Two coupled potential curves

(a) A particle on the line with two internal states has H = −d²/dx² + [[V₁, C], [C, V₂]] (ħ²/2m = 1), with V₁ = 4x² + x, V₂ = 9x² − 6x + 1 and C = 5. Enclose its lowest energy E₀.
(b) As in (a), with V₁ = 4x² + 4x.

Bounds are rounded outwards (lower ones down, upper ones up). Gaps and percentages come from the rounded numbers as printed.

(a) Each channel obeys −d²/dx² ≥ W′ − W² with a W of its own. So with Uᵢ = Vᵢ + Wᵢ′ − Wᵢ², H ≥ E if U₁ > E and (U₁ − E)(U₂ − E) ≥ C² everywhere.

The uncoupled oscillators' W₁ = 2x + 1/4 and W₂ = 3x − 1 give the constants 31/16 and 3, so E₀ ≥ 79/32 − √((17/32)² + 25) > −2.560.

Take W₁ = 19x/10 − 3/20 and W₂ = 29x/10 − 13/20, and E = −12/5. Then
  U₁ − E = 39x²/100 + 157x/100 + 1711/400 = (39/100)(x + 157/78)² + 526/195
  U₂ − E = 59x²/100 − 223x/100 + 2351/400
  (U₁ − E)(U₂ − E) − C² = 2301x⁴/10000 + 283x³/5000 + 26297x²/20000 − 6223x/20000 + 22561/160000 = (x − 1/6)²[(2301/10000)(x + 1333/4602)² + 974923/767000] + (1/16)(x + 83/90)² + 337/6480
so E₀ ≥ −12/5 = −2.4.

Upper bound. Put exp(−a(x − bᵢ)²/2) in channel i, with overlap exp(−a(b₁ − b₂)²/4). For a = 5/2, b₁ = 1/8 and b₂ = 1/4, the channels' energies are 5/4 + 4/5 + 3/16 = 179/80 and 5/4 + 9/5 + 1/16 = 249/80, and their coupling is 5e^(−5/512). So E₀ ≤ 107/40 − √((7/16)² + 25e^(−5/256)) < −2.295.

So −2.400 ≤ E₀ ≤ −2.295, a gap of 4.4% of the height above the lower adiabatic curve's minimum (2.41). Numerically (uncertified) E₀ ≈ −2.3320. On the same scale the lower bounds −2.560 and −2.400 miss it by 9.5% and 2.8%, and the upper by 1.5%.

(b) The uncoupled oscillators' W₁ = 2x + 1 and W₂ = 3x − 1 give the constants 1 and 3, so E₀ ≥ 2 − √(1² + 25) = 2 − √26 > −3.100.

Take W₁ = W₂ = 5x/3 − 1/12, and E = −3. Then
  U₁ − E = 11x²/9 + 77x/18 + 671/144 = (11/9)(x + 7/4)² + 11/12
  U₂ − E = 56x²/9 − 103x/18 + 815/144
  (U₁ − E)(U₂ − E) − C² = 616x⁴/81 + 3179x³/162 + 4939x²/432 − 3179x/1296 + 28465/20736 = (616/81)(x² + 289x/224 − 1/8)² + 605x²/896 + 321/256
so E₀ ≥ −3.

Take W₁ = 7x/4 + 5/16 and W₂ = 11x/4 − 5/16, and E = −5/2. Then
  U₁ − E = 15x²/16 + 93x/32 + 1063/256 = (15/16)(x + 31/20)² + 19/10
  U₂ − E = 23x²/16 − 137x/32 + 1575/256
  (U₁ − E)(U₂ − E) − C² = 345x⁴/256 + 21x³/128 − 1445x²/2048 + 211x/2048 + 35825/65536 = (x − 1/2)²[(345/256)(x + 129/230)² + 3309/235520] + (1/32)(x + 167/64)² + 29409/131072
so E₀ ≥ −5/2 = −2.5.

For a = 13/6, b₁ = −1/6 and b₂ = 1/6, the channels' energies are 13/12 + 12/13 − 5/9 = 679/468 and 13/12 + 27/13 + 1/4 = 133/39, and their coupling is 5e^(−13/216). So E₀ ≤ 175/72 − √((917/936)² + 25e^(−13/108)) < −2.378.

So −2.500 ≤ E₀ ≤ −2.378, a gap of 5.8% of the height above the lower adiabatic curve's minimum (2.12). Numerically (uncertified) E₀ ≈ −2.4190. On the same scale the lower bounds −3.100, −3.000 and −2.500 miss it by 32%, 27% and 3.8%, and the upper by 1.9%.